Two-mode Dicke model of 20 + 4 qubits with a diamagnetic term and a direct dipole coupling

Qubits with Pauli matrices X, Y, Z form groups of N = 20 and 4, and Σₛ sums over group s. They couple to two untruncated modes through q = a + a†, q′ = b + b† and yₛ = ΣₛXᵢ/√Nₛ. In units of a's quantum,
H = a†a + 4b†b + 0.5Σ₁Zᵢ + Σ₂Zᵢ + 0.25q² + 0.4qy₁ + 0.3qy₂ − 0.6q′y₁ + 0.3q′y₂ + 0.1y₁y₂.
Enclose the ground energy E over all spin sectors, and ⟨q²⟩.

Bounds and percentage ranges are rounded outwards (lower ends down, upper ends up), and product states' energies are rounded up. Gaps and percentage errors come from the printed numbers.

With |A|² = A†A, a†a = |a − a†|²/4 + q²/4 − 1/2, so the commuting coordinates x = (q, q′, y₁, y₂) have the potential xᵀKx/4, with K = [2, 0, 0.8, 0.6; 0, 4, −1.2, 0.6; 0.8, −1.2, 0, 0.2; 0.6, 0.6, 0.2, 0]. The qubits' splittings are Δ = 1, 2. If each group were an oscillator (Holstein–Primakoff), the squared frequencies would be the eigenvalues of diag(1, 4, 1, 2)(K + diag(0, 0, 1, 2)), so z⁴ − 23z³ + 115.92z² − 160.4z + 34.176 = 0 and z ≈ 0.259, 1.85, 4.31, 16.6. The unrounded roots estimate E as (Σ√z − 8)/2 − 14 ≈ −13.9920. A product state with ⟨X⟩ = 0, 0, and each mode in its best Gaussian state, gives E ≤ −13.7928. Ritz's method on 18480 permutation-symmetric states about it gives E ≤ −13.9865, a gain of C ≈ 0.194.

From below, subtract |A|²/4 for one operator A on each mode and each qubit, as if the ground state were a Gaussian in x.
For a: A = (a − a†) + 1.345q + 0.011q′ + 0.369y₁ + 0.17y₂. Its commutator leaves (1.345 − 1)/2 = 0.1725.
For b: A = 2(b − b†) + 0.022q + 1.978q′ − 0.517y₁ + 0.21y₂. Its commutator leaves (3.956 − 4)/2 = −0.022.
For a qubit of group 1: A = −icY + 1.017(X − y₁/√20) + (0.363q − 0.255q′ + 0.784y₁ + 0.089y₂)/√20. Its own X has the weight 1.017 + (0.784 − 1.017)/20 = 1.00535, so c = 1/1.00535 ≈ 0.99468 makes the commutator supply 0.5Z. In the sum over the group, Σ(X − y/√N)² = N − y² and its cross terms cancel, so the group costs 20(c² + 1.017²)/4 ≤ 10.1184.
For a qubit of group 2: A = −icY + 1.426(X − y₂/√4) + (0.239q + 0.147q′ + 0.126y₁ + 1.396y₂)/√4. Its own X has the weight 1.426 + (1.396 − 1.426)/4 = 1.4185, so c = 2/1.4185 ≈ 1.40994, and the cost is 4(c² + 1.426²)/4 ≤ 4.0215.
Let W's rows be the linear forms in x that end each A. What is left of K is
K + diag(0, 0, 1.017², 1.426²) − WᵀW = [0.001601, −0.000879, 0.000363, 0.000779; −0.000879, 0.000761, −0.000035, 0.000233; 0.000363, −0.000035, 0.000307, 0.000168; 0.000779, 0.000233, 0.000168, 0.003739].
That is positive semidefinite, with the nonzero pivots 0.0016, 2.8e-4, 1.3e-4, 5.5e-4, so E ≥ 0.1725 − 0.022 − 10.1184 − 4.0215 = −13.9894.

With more digits, and with parts of W left out:
restriction | lower bound | gap/C | time
no x in the modes' A (adiabatic) | −16.504 | 13 | 20 ms
W diagonal | −15.510 | 7.9 | 20 ms
no q or q′ in the qubits' A | −14.078 | 0.47 | 20 ms
no y in the modes' A | −14.472 | 2.5 | 20 ms
no restriction | −13.9878 | 0.0067 | 20 ms
The oscillator estimate is too low by 2.1% to 2.9% of C.

Re-optimized squares give H + 0.05q² ≥ −13.9457 and H − 0.05q² ≥ −14.0335. Subtracting E ≤ −13.9865 and dividing shows 0.816 ≤ ⟨q²⟩ ≤ 0.94 in the ground state, where a's vacuum has 1.

With one thing changed, and C taken afresh in each row:
change | product state's ⟨X⟩ | its energy | oscillator estimate | E | gap/C
mode–qubit couplings × 0.25 | 0, 0 | −13.7928932 | −13.8059606 | [−13.8059464, −13.8059421] | 3.3e-4
× 0.5 | 0, 0 | −13.792893 | −13.836450 | [−13.836322, −13.836296] | 6.0e-4
× 0.75 | 0, 0 | −13.79289 | −13.89294 | [−13.89220, −13.89203] | 0.0017
× 1.5 | 0.758, −0.079 | −14.719 | unstable | [−15.088, −14.934] | 0.72
× 2 | 0.93, 0.09 | −19.238 | unstable | [−19.574, −19.441] | 0.66
each N × 4 | 0, 0 | −55.79289 | −55.99203 | [−55.99089, −55.99053] | 0.0018
each N × 20 | 0, 0 | −279.792893 | −279.992034 | [−279.991802, −279.991723] | 4.0e-4